Building Bazley's bound for ¹A₁, ³A₁ and ³B₂ in HeH₅⁵⁺ (2 × 3 ladder, R = 2 bohr)

Two electrons move in the continuum around fixed nuclei: H(1), He and H(2) are one row of a square grid of spacing R, and H(3), H(4) and H(5) lie beside them in that order, where R = 2. In atomic units Ĥ = h₁ + h₂ + 1/r₁₂, with h = −∇²/2 − 1/r_H(1) − 2/r_He − 1/r_H(2) − 1/r_H(3) − 1/r_H(4) − 1/r_H(5). Energies omit the nuclear repulsion, 4·1/2 + 3·2/2 + 2·1/2.828 + 2·2/2.828 + 2·1/4 + 2·1/4.472 ≈ 8.069. The point group is C2v, with H(1) at (0, −2.00, −0.86), He at (0, 0, −0.86), H(3) at (0, −2.00, 1.14) and H(4) at (0, 0, 1.14) and the others placed by symmetry. In each of the sectors ¹A₁ (totally symmetric), ³A₁ and ³B₂ (transforming like y), the levels are E₀ ≤ E₁ ≤ …, with each multiplet counted once. Which configurations carry the lower bound on E₀?

Bounds are rounded outwards (lower ones down, upper ones up). Gaps and percentages come from the printed numbers.

The states of h below −1.06 are counted by the eigenvalues above 1 of its Birman–Schwinger kernel. Expanding that in 1710 Sturmians, with a bound on the rest, shows that eigenvalue number 31 is at most 0.974, so there are only 30: 13×a₁ + 8×b₂ + 6×b₁ + 3×a₂. Gaussian orbitals |i⟩ approximate those, and 3×a₁ + a₂ + b₂ + b₁ more, marked °, allow for correlation. Bounds on their residuals prove h ≥ Σ eᵢ|i⟩⟨i| − 1.06(1 − P), where P projects on all 36. These are the main ones used below, with their radius about the centre of charge, their mean inverse distance from each kind of centre (which shows where they sit) and their e:

orbital | √⟨r²⟩ | ⟨1/r_H(1)⟩ | ⟨1/r_He⟩ | ⟨1/r_H(3)⟩ | ⟨1/r_H(4)⟩ | e
1a₁ | 1.16 | 0.50 | 1.94 | 0.37 | 0.54 | −4.243
2a₁ | 1.67 | 0.40 | 0.69 | 0.54 | 1.05 | −3.110
1b₂ | 2.04 | 0.63 | 0.57 | 0.51 | 0.48 | −2.970
3a₁ | 2.28 | 0.69 | 0.55 | 0.43 | 0.55 | −2.607
2b₂ | 2.4 | 0.50 | 0.47 | 0.62 | 0.48 | −2.368
4a₁ | 2.5 | 0.42 | 0.55 | 0.64 | 0.52 | −2.102
5a₁ | 2.4 | 0.40 | 0.60 | 0.37 | 0.56 | −2.059
3b₂ | 2.8 | 0.49 | 0.51 | 0.40 | 0.43 | −1.813
7a₁ | 3.1 | 0.33 | 0.41 | 0.37 | 0.43 | −1.613
9a₁ | 3.9 | 0.28 | 0.40 | 0.29 | 0.40 | −1.287
11a₁ | 4.4 | 0.26 | 0.35 | 0.29 | 0.28 | −1.184
15a₁° | 3.0 | 0.37 | 0.83 | 0.34 | 0.84 | −0.682
16a₁° | 3.1 | 0.40 | 1.48 | 0.45 | 0.40 | −0.562

Without repulsion a configuration has its bare energy, the sum of its e. A state with an electron outside P is only known to lie above −4.243 − 1.06 = −5.303, a ceiling on every bound from these orbitals. Bazley's projection restores part of the repulsion: by Cauchy–Schwarz, 1/r₁₂ is at least the operator that is (Q r₁₂ Q)⁻¹ on a set Q of configurations and 0 elsewhere, so that replacement lowers every level. A bound is set either by an eigenvalue of the matrix inside Q or by something left outside. Q starts from the lowest configuration. Each later step adds the lowest one outside if that holds the bound down, and otherwise the one that gains most at that step. The first few give a certificate: with their bare energies D on a diagonal and a rounded matrix M ≥ Q r₁₂ Q, completing squares in D + M⁻¹ − x leaves as many negative ones as there are eigenvalues below x. That is done with the exact M⁻¹ and shown rounded, without terms under 0.0005, and rounding M and x can leave it a little below the table's row for the same configurations. The conclusions use each table's last row, and not these short certificates.

¹A₁ has 16·17/2 (a₁⊗a₁) + 9·10/2 (b₂⊗b₂) + 7·8/2 (b₁⊗b₁) + 4·5/2 (a₂⊗a₂) = 219 configurations. From above, 256 correlated Gaussians give −7.4478, which leaves 1.0382 to recover from bare (1a₁)².

added to Q | its bare energy | bound set by | E₀ ≥ | recovered
(1a₁)² | −4.243 − 4.243 = −8.486 | Q's matrix | −7.610 | 84.4%
1a₁ 2a₁ | −4.243 − 3.110 = −7.353 | Q's matrix | −7.598 | 85.5%
1a₁ 3a₁ | −4.243 − 2.607 = −6.850 | Q's matrix | −7.588 | 86.5%
1a₁ 5a₁ | −4.243 − 2.059 = −6.302 | Q's matrix | −7.581 | 87.2%
1a₁ 16a₁° | −4.243 − 0.562 = −4.805 | Q's matrix | −7.576 | 87.7%
1a₁ 4a₁ | −4.243 − 2.102 = −6.345 | Q's matrix | −7.572 | 88.0%
1a₁ 11a₁ | −4.243 − 1.184 = −5.427 | Q's matrix | −7.567 | 88.5%
all 219 |  | Q's matrix | −7.515 | 93.5%

For the first three, with x = −7.589:

rows of M | rows of M⁻¹, to four decimals | diagonal of D + M⁻¹ − x
1.142  −0.309  −0.220 | 0.9292  0.1391  0.0828 | 0.0322
−0.309  1.999  0.110 | 0.1391  0.5224  −0.0118 | 0.7584
−0.220  0.110  2.283 | 0.0828  −0.0118  0.4466 | 1.1856

The quadratic form is about 1.186(v₃ + 0.070v₁ − 0.010v₂)² + 0.758(v₂ + 0.185v₁)² + 0.0006v₁². Outside Q nothing is below 1a₁ 4a₁ at −6.345, so E₀ ≥ −7.589, against the table's −7.588.

³A₁ has 16·15/2 (a₁⊗a₁) + 9·8/2 (b₂⊗b₂) + 7·6/2 (b₁⊗b₁) + 4·3/2 (a₂⊗a₂) = 183 configurations. From above, 256 correlated Gaussians give −6.8598, which leaves 0.4932 to recover from bare 1a₁ 2a₁.

added to Q | its bare energy | bound set by | E₀ ≥ | recovered
1a₁ 2a₁ | −4.243 − 3.110 = −7.353 | Q's matrix | −6.904 | 91.0%
1a₁ 4a₁ | −4.243 − 2.102 = −6.345 | Q's matrix | −6.896 | 92.7%
2a₁ 5a₁ | −3.110 − 2.059 = −5.169 | Q's matrix | −6.890 | 93.9%
1a₁ 7a₁ | −4.243 − 1.613 = −5.856 | Q's matrix | −6.888 | 94.3%
2a₁ 9a₁ | −3.110 − 1.287 = −4.397 | Q's matrix | −6.887 | 94.5%
2a₁ 15a₁° | −3.110 − 0.682 = −3.792 | Q's matrix | −6.885 | 94.9%
2a₁ 4a₁ | −3.110 − 2.102 = −5.212 | Q's matrix | −6.884 | 95.1%
all 183 |  | Q's matrix | −6.872 | 97.5%

For the first three, with x = −6.894:

rows of M | rows of M⁻¹, to four decimals | diagonal of D + M⁻¹ − x
2.24  −0.43  −0.30 | 0.4666  0.0723  0.0469 | 0.0076
−0.43  2.77  0.01 | 0.0723  0.3722  0.0060 | 0.9212
−0.30  0.01  2.97 | 0.0469  0.0060  0.3414 | 2.0664

The quadratic form is about 2.066(v₃ + 0.023v₁ + 0.003v₂)² + 0.921(v₂ + 0.078v₁)² + 0.0009v₁². Outside Q nothing is below 1a₁ 3a₁ at −6.850, so E₀ ≥ −6.894, against the table's −6.890.

³B₂ has 16·9 (a₁⊗b₂) + 7·4 (b₁⊗a₂) = 172 configurations. From above, 256 correlated Gaussians give −6.7264, which leaves 0.4866 to recover from bare 1a₁ 1b₂.

added to Q | its bare energy | bound set by | E₀ ≥ | recovered
1a₁ 1b₂ | −4.243 − 2.970 = −7.213 | Q's matrix | −6.771 | 90.8%
1a₁ 3b₂ | −4.243 − 1.813 = −6.056 | Q's matrix | −6.762 | 92.7%
1b₂ 3a₁ | −2.970 − 2.607 = −5.577 | Q's matrix | −6.756 | 93.9%
3a₁ 3b₂ | −2.607 − 1.813 = −4.420 | Q's matrix | −6.754 | 94.3%
2a₁ 2b₂ | −3.110 − 2.368 = −5.478 | Q's matrix | −6.752 | 94.7%
1a₁ 2b₂ | −4.243 − 2.368 = −6.611 | Q's matrix | −6.750 | 95.2%
2a₁ 1b₂ | −3.110 − 2.970 = −6.080 | Q's matrix | −6.749 | 95.4%
all 172 |  | Q's matrix | −6.739 | 97.4%

For the first three, with x = −6.759:

rows of M | rows of M⁻¹, to four decimals | diagonal of D + M⁻¹ − x
2.27  −0.43  −0.36 | 0.4609  0.0698  0.0451 | 0.0069
−0.43  2.75  0.14 | 0.0698  0.3749  −0.0079 | 1.0779
−0.36  0.14  3.46 | 0.0451  −0.0079  0.2940 | 1.4760

The quadratic form is about 1.476(v₃ + 0.031v₁ − 0.005v₂)² + 1.078(v₂ + 0.065v₁)² + 0.0010v₁². Outside Q nothing is below 1a₁ 2b₂ at −6.611, so E₀ ≥ −6.759, against the table's −6.756.

Taking out of the full Q every configuration with an orbital of one symmetry lowers the bounds by:

orbitals | ¹A₁ | ³A₁ | ³B₂
a₁ | 0.971 (to bare (1a₁)²) | 0.481 (to bare 1a₁ 2a₁) | 0.474 (to bare 1a₁ 1b₂)
b₂ | 0.011 | 0.003 | 0.474 (to bare 1a₁ 1b₂)
b₁ | 0.007 | 0.001 | 0.001
a₂ | under 0.001 | under 0.001 | 0.001

The full bounds took 160 s. In the vector that attains each (uncertified), the slack comes from the projected repulsion and from replacing h by e. Those two parts reach from the unrounded bound up to that vector's own true energy, and so need not add up to the gap to the Gaussians' upper bound. That gap is also given relative to the ionization energy (the ion's ground energy, from a separate trial function, less this level's upper bound: −4.240 + 7.447 = 3.207 for ¹A₁, −4.240 + 6.859 = 2.619 for ³A₁, −4.240 + 6.726 = 2.486 for ³B₂).

sector | leading weights | true − projected repulsion | ⟨h₁ + h₂⟩ − bare | gap
¹A₁ | (1a₁)² 0.929, 1a₁ 2a₁ 0.051, 1a₁ 3a₁ 0.0093 | 0.9487 − 0.8701 = 0.0786 | 0.0064 | 0.0672 (2.1%)
³A₁ | 1a₁ 2a₁ 0.986, 1a₁ 4a₁ 0.0083 | 0.4730 − 0.4652 = 0.0078 | 0.0053 | 0.0122 (0.47%)
³B₂ | 1a₁ 1b₂ 0.979, 1a₁ 2b₂ 0.010, 1a₁ 3b₂ 0.0060 | 0.4627 − 0.4545 = 0.0082 | 0.0054 | 0.0126 (0.51%)